Replacing the long-range repulsion in a 12-dot piece of the triangular lattice by a short-range lower bound

The dots, with one orbital each, lie on a triangular grid:

   1   2
 3   4   5       6
       7   8   9  10
        11  12

The 20 nearest-neighbour bonds are 1–2, 3–4–5, 7–8–9–10, 11–12, 1–3, 1–4, 2–4, 2–5, 4–7, 5–7, 5–8, 6–9, 6–10, 7–11, 8–11, 8–12 and 9–12. The Hamiltonian is H = −t Σ hᵢⱼ + U Σ nᵢ↑nᵢ↓ + Σ Vᵢⱼnᵢnⱼ, where hᵢⱼ = Σσ (c†ᵢσ cⱼσ + h.c.) hops along a bond. Here t = 1 and U = 12, so energies are in units of t. The last sum has each pair of dots once. At r spacings apart, Vᵢⱼ is 6/r rounded to 0.01.

E₀ is the lowest energy of this finite extended Hubbard model with three electrons. How much of the repulsion can a short-range model keep, while staying below it as an operator?

Bounds are rounded outwards (lower ones down, upper ones up), and the uniform repulsion W is rounded down. Errors come from the printed numbers.

Up to one-body terms the repulsion is ½Σᵢⱼ Vᵢⱼnᵢnⱼ, with Vᵢᵢ = U. Some of its rows are:
dot 1: 12.00, 6.00, 6.00, 6.00, 3.46, 1.66, 3.00, 2.27, 1.73, 1.38, 2.00, 1.66
dot 2: 6.00, 12.00, 3.46, 6.00, 6.00, 2.27, 3.46, 3.00, 2.27, 1.73, 2.27, 2.00
dot 3: 6.00, 3.46, 12.00, 6.00, 3.00, 1.50, 3.46, 2.27, 1.66, 1.31, 2.27, 1.73
dot 4: 6.00, 6.00, 6.00, 12.00, 6.00, 2.00, 6.00, 3.46, 2.27, 1.66, 3.00, 2.27
dot 5: 3.46, 6.00, 3.00, 6.00, 12.00, 3.00, 6.00, 6.00, 3.46, 2.27, 3.46, 3.00
dot 6: 1.66, 2.27, 1.50, 2.00, 3.00, 12.00, 2.27, 3.46, 6.00, 6.00, 2.27, 3.00

Put xᵢ = nᵢ − ρᵢ, with ρ = (0.37, 0.16, 0.24, 0.23, 0.11, 0.33, 0.19, 0.23, 0.19, 0.47, 0.31, 0.17) rounded from the density of H's numerical ground state, so that Σxᵢ = 0; all eigenvalues below are on such neutral vectors. If V − W is positive semidefinite on them, dropping ½x·(V − W)x can only lower the energy. This is Onsager's argument, and it leaves the repulsion W and a one-body potential. The simpler model's ground state, tried in the full H, also gives an upper bound. A uniform on-site W can be as large as V's least eigenvalue, 3.754, whose charge pattern is (0.20, −0.23, 0.001, −0.24, 0.48, −0.12, 0.04, −0.59, 0.43, −0.13, 0.24, −0.07). With W = 3.75, the dropped term's mean in H's numerical ground state is spread over V's eigenvectors as follows.

eigenvalue v | ⟨x²⟩ along it | ½(v − 3.75)⟨x²⟩
3.754 | 0.2129 | 0.0004
3.923 | 0.2214 | 0.019
4.416 | 0.2153 | 0.072
5.199 | 0.2213 | 0.160
5.460 | 0.2816 | 0.241
6.077 | 0.3483 | 0.405
7.088 | 0.2375 | 0.396
8.596 | 0.1768 | 0.428
10.675 | 0.1539 | 0.533
15.310 | 0.0540 | 0.312
22.115 | 0.0340 | 0.312

A small semidefinite program then chooses, for each of three ranges, a W that is positive semidefinite on neutral vectors and makes that mean nearly least, and V − W ⪰ 0 is checked exactly after rounding. The longest-ranged W is not shown. The table has each entry where some W isn't 0.

dot or pair | V | W on-site | W up to one bond
1 | 12.00 | 4.95 | 8.42
2 | 12.00 | 3.11 | 8.00
3 | 12.00 | 5.23 | 8.24
4 | 12.00 | 3.94 | 7.56
5 | 12.00 | 3.11 | 6.88
6 | 12.00 | 5.68 | 8.62
7 | 12.00 | 3.31 | 6.96
8 | 12.00 | 3.66 | 6.37
9 | 12.00 | 3.47 | 6.21
10 | 12.00 | 5.90 | 8.40
11 | 12.00 | 4.16 | 8.40
12 | 12.00 | 4.08 | 7.55
1–2 | 6.00 | 0 | 2.43
1–3 | 6.00 | 0 | 2.64
1–4 | 6.00 | 0 | 2.29
2–4 | 6.00 | 0 | 2.13
2–5 | 6.00 | 0 | 2.15
3–4 | 6.00 | 0 | 2.23
4–5 | 6.00 | 0 | 1.90
4–7 | 6.00 | 0 | 1.93
5–7 | 6.00 | 0 | 1.89
5–8 | 6.00 | 0 | 1.33
6–9 | 6.00 | 0 | 1.70
6–10 | 6.00 | 0 | 2.84
7–8 | 6.00 | 0 | 1.48
7–11 | 6.00 | 0 | 2.05
8–9 | 6.00 | 0 | 1.41
8–11 | 6.00 | 0 | 1.83
8–12 | 6.00 | 0 | 1.92
9–10 | 6.00 | 0 | 1.55
9–12 | 6.00 | 0 | 1.51
11–12 | 6.00 | 0 | 2.54

Each interacting model's energy is certified by Cholesky factorization in every spin sector, in about 0.04 s. The best determinant found gives −0.391, which is 0.147 above the last row's upper bound. Errors are measured from that bound, as shares of this correlation energy.

W | largest eigenvalue of V − W | dropped term's mean in H's state | Σ⟨nᵢ↑nᵢ↓⟩ in the simpler model | E₀ ≥ | E₀ ≤ | lower bound's error
none (Hartree) | 22.12 | 6.924 | 0.20 | −9.509 | 2.751 | 6103%
uniform on-site | 18.37 | 2.878 | 0.09 | −4.364 | 1.489 | 2603%
on-site | 17.72 | 2.178 | 0.09 | −3.784 | 1.575 | 2208%
up to one bond | 8.82 | 0.564 | 0.02 | −1.159 | −0.466 | 422%
up to two bonds | 1.50 | 0.183 | 0.01 | −0.725 | −0.533 | 127%
all of V | 0.00 | 0.000 | 0.01 | −0.539 | −0.538 | –

A lower bound loses the dropped mean plus whatever the simpler model gains by relaxing: in the row “on-site”, 2.178 + 1.068 = 3.246. Cutting V off in the fluctuations x, while keeping the one-body potential, isn't safe. Taking U alone or U and the bonds' Vᵢⱼ as W leaves least eigenvalues of −8.25 and −9.29 in V − W, and gives energies of about 5.097 and −0.327, both above E₀.